Young-diagram inequalities for the SU(4) dimer–plaquette chain

For each n ∈ ℤ, the sites aₙ, bₙ, cₙ and dₙ have four states (colours), P swaps two sites, and

H = Σₙ [4 [P(aₙ, bₙ) + P(aₙ, cₙ) + P(bₙ, dₙ) + P(cₙ, dₙ)] − P(bₙ, cₙ) + 2 P(dₙ, aₙ₊₁)].

Bound the ground-state energy per cell, e, in exact rationals.

Bounds and percentage ranges are rounded outwards (lower ends down, upper ends up). The gap and percentages come from the printed bounds.

Averaged over n, let x = ⟨P(aₙ, bₙ) + P(aₙ, cₙ) + P(bₙ, dₙ) + P(cₙ, dₙ)⟩/4, y = ⟨P(bₙ, cₙ)⟩ and z = ⟨P(dₙ, aₙ₊₁)⟩, so that e = 16x − y + 2z. A block here is two groups of sites, with one coupling inside each and one between them. The sum P(A) of all swaps in a group equals Σ(column − row) over the boxes of its Young diagram, which has at most four rows and is written by row lengths. The swaps across are P(A; B) = P(A ∪ B) − P(A) − P(B), and α⊗β → γ gives the diagrams of A, B and A ∪ B. A block's lowest level, averaged over its images under the lattice's symmetries, is a linear inequality on the means, and a linear program combines these.

Single bonds give x ≥ −1, y ≤ 1 and z ≥ −1, so e ≥ −16 − 1 − 2 = −19.

Blocks of three sites:
- 2P(b₁, c₁; a₁) − P(b₁, c₁) is least for [11]⊗[1] → [111], at 2(−3 + 1) − (−1) = −3, tied with [2]⊗[1] → [21], so 4x − y ≥ −3 (the last optimum had −5).
Then e = 12x + (4x − y) + 2z ≥ −12 − 3 − 2 = −17. An optimal point is x = −1, y = −1, z = −1. Such blocks of four, five or six gain nothing in x, y and z alone.

Bring in the uncoupled p = ⟨P(aₙ, dₙ)⟩, which must cancel in the end:
- P(a₁, b₁, c₁, a₂; d₁) is least for [211]⊗[1] → [2111], at −5 + 2 = −3, so 2x + z + p ≥ −3.
- 2P(a₁, d₁; b₁) − P(a₁, d₁) is least for [11]⊗[1] → [111], at 2(−3 + 1) − (−1) = −3, tied with [2]⊗[1] → [21], so 4x − p ≥ −3.
Then e = (4x − y) + 2(2x + z + p) + 2(4x − p) ≥ −3 − 6 − 6 = −15. An optimal point is x = −5/6, y = −1/3, z = −1, p = −1/3.

All two-group blocks of up to six among seven consecutive sites (ordered a₁, b₁, c₁, d₁, a₂, …), with 11 unknowns, stay at −15. The uncoupled p was picked with hindsight, by trying subsets of the means in this program's certificate.

From above, take products of antisymmetrized blocks. A swap is −1 inside one, and between blocks its mean is the chance of equal colours. Periods of 1, 2 and 3 cells were searched.
- Single sites, repeated every cell: give colour 1 to a₁, colour 2 to b₁, c₁ and colour 3 to d₁. Then x = 0, y = 1 and z = 0, so e ≤ −1.
- Pairs, repeated every cell: antisymmetrize a₁b₁ in colours {1, 2} and c₁d₁ in colours {3, 4}. Then x = (−2×1 + 2×0)/4 = −1/2, y = 0 and z = 0, so e ≤ −8.
- Up to four sites, repeated every cell: antisymmetrize a₁b₁c₁d₁ in a singlet. Then x = −1, y = −1 and z = 1/4, so e ≤ −29/2 = −14.5.

Numerically, weighted clusters of 8 sites certify e ≥ −14.762 (0.5 s for the best cluster tried), and a matrix-product state of bond dimension 32 certifies e ≤ −14.695 (4 s). The gap between the rational bounds −15 and −29/2 is 0.500, about 2.6% of the best upper bound's depth below the infinite-temperature energy of 4.25. By the numerical bounds, the rational lower bound's own error is 47 to 61% of that gap.

The matrix-product state has x = −0.98726, y = −1.00000, z = 0.05013 and p = −0.96442 (uncertified). Its excess over −15 is the sum of each inequality's slack times its multiplier:

inequality | slack | multiplier | product
4x − y ≥ −3 | 0.05096 | 1 | 0.0510
2x + z + p ≥ −3 | 0.11119 | 2 | 0.2224
4x − p ≥ −3 | 0.01538 | 2 | 0.0308

These products, from the rounded means, add up to 0.3042.